Relaxation rate of a birth–death process with saturable gain

A count n = 0, 1, 2, … rises by one at rate b(n) = 4(n + 1)/(n + 2) (saturable gain) and falls by one at rate d(n) = 3 min(n, 3) + max(n − 3, 0) (service + impatience). Bound the generator's gap Δ, with no cut-off on n.

Bounds are rounded outwards (lower ones down, upper ones up). Percentages come from the printed bounds.

For any observable f, the differences f(n+1) − f(n) decay under a tridiagonal matrix whose row n is −d(n), a(n) = b(n) + d(n+1), −b(n+1). Constants drop out, so its lowest level is Δ. A positive trial vector with successive ratios v(n) gives Chen's Barta-type bound Δ ≥ inf κ(n), κ = a(n) − d(n)/v(n−1) − b(n+1)v(n).
With v = 1, κ = (n² + 5n + 2)/[(n + 2)(n + 3)] for n ≥ 3, and runs 7/3, 8/3, 2.8, 13/15, 19/21, 13/14, …. Its least value is at n = 3, so Δ ≥ 13/15.
With v = 11/9, κ = (18n³ + 209n² + 791n + 494)/[99(n + 2)(n + 3)] for n ≥ 3, and runs 47/27, 28/11, 3.18, 1.76, 151/77, 2.15, …. Its least value is at n = 0, so Δ ≥ 47/27.

From π(n+1)/π(n) = b(n)/d(n+1), the equilibrium π runs 0.475, 0.316, 0.141, 0.047, 0.015, 0.0045, …, with median 1. Hardy's inequality gives Δ ≥ 1/(4B), where B is the largest product of a tail's probability and the resistance Σ1/(πb) between it and the median. From the unrounded π, the largest on each side are 1/b(0) = 1/2 for n = 0 and 0.209 × 1.18 for n ≥ 2. So Δ ≥ 1/(4 × 0.5) ≥ 0.500.

To force κ ≥ x, take p(n) = b(n+1)v(n) from the pivots p(n) = a(n) − x − b(n)d(n)/p(n−1):
n | b | d | a | p at x = 2.31, rounded down | at 2.32, up
0 | 2 | 0 | 5 | 2.69 | 2.68
1 | 8/3 | 3 | 26/3 | 3.38 | 3.37
2 | 3 | 6 | 12 | 4.36 | 4.34
3 | 3.2 | 9 | 13.2 | 4.28 | 4.25
4 | 10/3 | 10 | 43/3 | 4.23 | 4.18
5 | 24/7 | 11 | 108/7 | 4.2 | 4.09
6 | 3.5 | 12 | 16.5 | 4.19 | 3.92
7 | 32/9 | 13 | 158/9 | 4.21 | 3.45
8 | 3.6 | 14 | 18.6 | 4.31 | 1.68
9 | 40/11 | 15 | 216/11 | 4.67 | −15.1
10 | 11/3 | 16 | 62/3 | – | –
As p(9) ≥ (5/4)b(10), continue with v = 5/4. Then κ(10 + j) − 2.31 ≥ (20j³ + 589j² + 5445j + 14684)/[100(j + 12)(j + 13)] ≥ 0, so Δ ≥ 2.31. The pivot −15.1 shows that a finite block has a level at or below 2.32, so Δ ≤ 2.32.

The same two tests, with x optimized:
pivots kept | tail v | Δ ≥ | Δ ≤ | width over the best upper bound | seconds
2 | 4/3 | 1.99 | 3.47 | 64% | 0.1
4 | 11/8 | 2.269 | 2.62 | 15% | 0.09
6 | 11/9 | 2.3100 | 2.384 | 3.2% | 0.08
8 | 7/6 | 2.31257 | 2.325 | 0.54% | 0.07
10 | 8/7 | 2.31280 | 2.3143 | 0.065% | 0.07
12 | 10/9 | 2.31283 | 2.31296 | 0.0056% | 0.08
14 | 11/10 | 2.31283 | 2.31285 | <0.001% | 0.08

So 2.31283 ≤ Δ ≤ 2.31285, a width of under 0.001% of the upper bound. Hardy reaches 22% of that bound, and v = 11/9 reaches 75%. The test function n has ⟨b⟩/Var n ≈ 2.44/1.03, about 1.02 times that bound (uncertified).